Closing the window from above: the cation C₂H₃BrNO⁺ (SMILES [CH+]=NOCBr), in 6-31G

The cation C₂H₃BrNO⁺ (SMILES [CH+]=NOCBr, with its heavy atoms numbered from the left). Its nuclei are fixed at these points, in Å:
C1 −0.131 −0.987 2.579
N 0.068 −0.054 1.946
O 0.339 0.963 1.289
C4 −0.304 1.196 0.024
Br 0.027 −0.29 −1.215
H6 −0.301 −1.846 3.186
H7 −1.382 1.325 0.151
H8 0.171 2.105 −0.353
We keep 28 electrons in 51 localized RHF/6-31G orbitals, and freeze 36 core electrons. Filled in Hartree–Fock: 1 = σ(C1–N), 2 = π(C1–N), 3 = π′(C1–N), 4 = σ(C1–H6), 5 = σ(N–O), 6 = sp(O), 7 = p(O), 8 = σ(O–C4), 9 = σ(C4–Br), 10 = σ(C4–H7), 11 = σ(C4–H8), 12 = s(Br), 13 = p(Br), 14 = p′(Br). Empty: 15 = σ*(C1–N), 16 = π*(C1–N), 17 = π*′(C1–N), 18 = σ*(C1–H6), 19 = σ*(N–O), 20 = σ*(O–C4), 21 = σ*(C4–Br), 22 = σ*(C4–H7), 23 = σ*(C4–H8). Outer (empty, and beyond the valence shells): 24–27 = s, px, py, pz on C1; 28–31 = s, px, py, pz on N; 32–35 = s, px, py, pz on O; 36–39 = s, px, py, pz on C4; 40–48 = s, px, py, pz, dxy, dyz, dz², dxz, dx²−y² on Br; 49 = s on H6; 50 = s on H7; 51 = s on H8.

H is the Hamiltonian in these orbitals, defined by its integrals rounded to doubles, and E₀ is its lowest singlet energy, in this finite basis and not the continuum. Energies are in millihartree, measured from the Hartree–Fock energy, rounded to −2778.31495 hartree. Hartree–Fock means the solution that our iterations reach, which need not be the lowest. Bounds are proved, rounding errors included, and other numbers are only computed. The bounds are rounded outwards, and the windows between them come from the printed numbers. A solve can stop short of its optimum, usually by under 0.1 millihartree, so two solves of the same program can differ slightly.

The energy of any singlet is an upper bound on E₀. There are C(51,14)·C(51,14) ≈ 1.7×10²⁴ determinants with S_z = 0, so we use selected configuration interaction. It repeatedly adds the configurations with the largest second-order energy per determinant, and diagonalizes again. A configuration holds every determinant with given orbital occupations, so the spin can be made exact. We then round the coefficients to integers that keep it exact, and sum the density matrices in integer arithmetic.

To gauge the correlation, we look at some of the strongest pair excitations, which move both electrons of a filled orbital i to an empty one a. Each couples to Hartree–Fock by K = (ia|ia) and lies Δ above it, so mixing in that one alone changes the energy by Δ/2 − √(Δ²/4 + K²).
Pair excitations: π′(C1–N) → π*′(C1–N) has K = 156 and Δ = 922, which give −25.7; π(C1–N) → π*(C1–N) has K = 153 and Δ = 949, which give −24.1; σ(N–O) → σ*(N–O) has K = 209 and Δ = 2594, which give −16.7.

How fast the energy converges depends on the orbitals, so we try several kinds at equal size, drop the worst as we go, and grow the rest. Canonical orbitals diagonalize the Fock matrix, and MP2 natural orbitals diagonalize MP2's density matrix, in both cases without mixing orbitals of different Hartree–Fock occupation. The plain natural orbitals diagonalize the whole one-electron density matrix from a rough solve of the lower-bound program in the row “T2′ in full” below. We first grow two or more small pilot states, from starting points that the rough solve suggests. In each kind of orbitals we then start from the configurations nearest the occupations of the most promising pilot. If those configurations hold more than one low state, we try up to five and keep the best. The correction is that of second-order perturbation theory, and is no bound. Where a second-order correction has too many terms to sum, we estimate it from a random sample of them.

With about 2,000 determinants:
orbitals | weight of the leading configuration | E₀ ≤ | correction | their sum
canonical | 0.92 | −165.79 | −316.61 | −482.40
MP2 natural | 0.89 | −267.62 | −214.04 | −481.66
natural | 0.88 | −279.64 | −216.22 | −495.86
localized | 0.87 | −362.75 | −116.29 | −479.04

With about 10,000 determinants:
orbitals | weight of the leading configuration | E₀ ≤ | correction | their sum
canonical | 0.90 | −260.75 | −175.75 | −436.50
MP2 natural | 0.87 | −344.85 | −136.01 | −480.86
natural | 0.87 | −353.45 | −117.47 | −470.92
localized | 0.85 | −412.02 | −71.96 | −483.98
We drop the canonical orbitals.

With about 40,000 determinants:
orbitals | weight of the leading configuration | E₀ ≤ | correction | their sum
MP2 natural | 0.86 | −396.75 | −80.92 | −477.67
natural | 0.85 | −402.18 | −90.03 | −492.21
localized | 0.83 | −439.34 | −62.35 | −501.69
We drop the MP2 natural orbitals.

With about 200,000 determinants:
orbitals | weight of the leading configuration | E₀ ≤ | correction | their sum
natural | 0.84 | −435.67 | −57.07 | −492.74
localized | 0.82 | −458.86 | −36.68 | −495.54

With about 900,000 determinants:
orbitals | weight of the leading configuration | E₀ ≤ | correction | their sum
natural | 0.83 | −452.18 | −38.19 | −490.37
localized | 0.81 | −471.34 | −19.75 | −491.09

The best so far is −471.34, in localized orbitals. Extrapolating their last two energies linearly to zero correction suggests E₀ ≈ −471.34 − 19.75·12.48/16.93 = −485.90.

In a last round we aim for about 3 million determinants, but both states fall more than 20% short. The natural orbitals give E₀ ≤ −455.70 with about 1.3 million, and the localized orbitals give E₀ ≤ −477.44 with about 2.3 million.

To see which configurations matter, we also grow a small state in the localized orbitals. It starts in the same way, but from the occupations of the best state in the last table. With about 25,000 determinants it gives E₀ ≤ −431.53, and second-order perturbation theory would lower its energy by 63.2. Here are some of its leading configurations, listing at most twelve double excitations, where ² marks two electrons.
configuration | weight
Hartree–Fock | 0.84
π(C1–N), π′(C1–N) → π*(C1–N), π*′(C1–N) | 0.012
π′(C1–N)² → π*′(C1–N)² | 0.012
π(C1–N)² → π*(C1–N)² | 0.011
σ(C4–Br)² → σ*(C4–Br)² | 0.0088
σ(C4–H8)² → σ*(C4–H8)² | 0.0052
σ(C4–H7)² → σ*(C4–H7)² | 0.0051
σ(C1–H6)² → σ*(C1–H6)² | 0.0043
σ(N–O)² → σ*(N–O)² | 0.0040
σ(O–C4)² → σ*(O–C4)² | 0.0036
σ(C1–N), π′(C1–N) → σ*(C1–N), π*′(C1–N) | 0.0032
σ(C1–N), π(C1–N) → σ*(C1–N), π*(C1–N) | 0.0032
σ(N–O), p(O) → π*′(C1–N), σ*(N–O) | 0.0020
p(O) → π*′(C1–N) | 8.0×10⁻⁴
π(C1–N)², π′(C1–N)² → π*(C1–N)², π*′(C1–N)² | 4.7×10⁻⁴
π(C1–N) → π*(C1–N) | 4.1×10⁻⁴
σ(C1–N), π(C1–N), π′(C1–N)² → σ*(C1–N), π*(C1–N), π*′(C1–N)² | 1.9×10⁻⁴
σ(C1–N), π(C1–N)², π′(C1–N) → σ*(C1–N), π*(C1–N)², π*′(C1–N) | 1.8×10⁻⁴
sp(O) → π*(C1–N) | 1.6×10⁻⁴
By the number of electrons moved from their Hartree–Fock orbitals:
electrons moved | determinants | weight
0 | 1 | 0.8380
1 | 196 | 0.0031
2 | 15,000 | 0.1506
3 | 1,500 | 9.6×10⁻⁴
4 | 7,700 | 0.0072
5 | 36 | 1.3×10⁻⁵
6 | 155 | 7.2×10⁻⁵

Only a lower bound can prove how near we are to E₀.

A lower bound L comes from a semidefinite program that writes H − L as a sum of squares, plus terms that vanish at this electron number and spin. The P, Q and G conditions supply the squares O†O in which O is a sum of terms a_p a_q (P), of terms a†_p a†_q (Q), or of terms a†_p a_q and a constant (G). The T2′ condition supplies (C + u)†(C + u) + (C + v)(C + v)†, whose three-body parts cancel. Here C is a sum of cubic terms a†_p a_q a_r, and u and v are sums of single annihilators. The T1 condition supplies C†C + CC† with C a sum of terms a_p a_q a_r. For a singlet, T1 and T2′ each split by the spin of C, into a doublet and a quartet part. The quartet part of T2′ has no u or v, so it is plain T2. The dual program minimizes the energy over one- and two-electron density matrices that give the vanishing terms a zero mean and no allowed square a negative one. No real state need have these relaxed density matrices. A square's mean is a quadratic form in its coefficients, so each condition says that this form's matrix has no negative eigenvalue. To write it, we normal-order the terms with respect to Hartree–Fock, and count distinct products of spin-orbital operators as orthonormal.

In the tables of lower bounds, each row adds its own conditions to P, Q and G. T2′ there means its doublet part. Before the bound comes the lowest eigenvalue of the added matrix at the relaxed density matrices of P, Q and G (in the last row, of T1 and the T2 quartet at those of T2′), in thousandths. A negative eigenvalue is a violation, and any above −0.05 is shown as 0.
conditions | T2′ triples | lowest eigenvalue | E₀ ≥ | window
P, Q and G alone | 0 | – | −655.78 | 178.34
T2 quartet | – | −13.1 | −605.81 | 128.37
T2′ in full | 132651 | −53.0 | −502.79 | 25.35
T2′, T1 and the T2 quartet | – | −0.2 | −502.72 | 25.28
So −502.72 ≤ E₀ ≤ −477.44. If the extrapolation is right, 8.46 of that window is the trial state's error and 16.82 the lower bound's.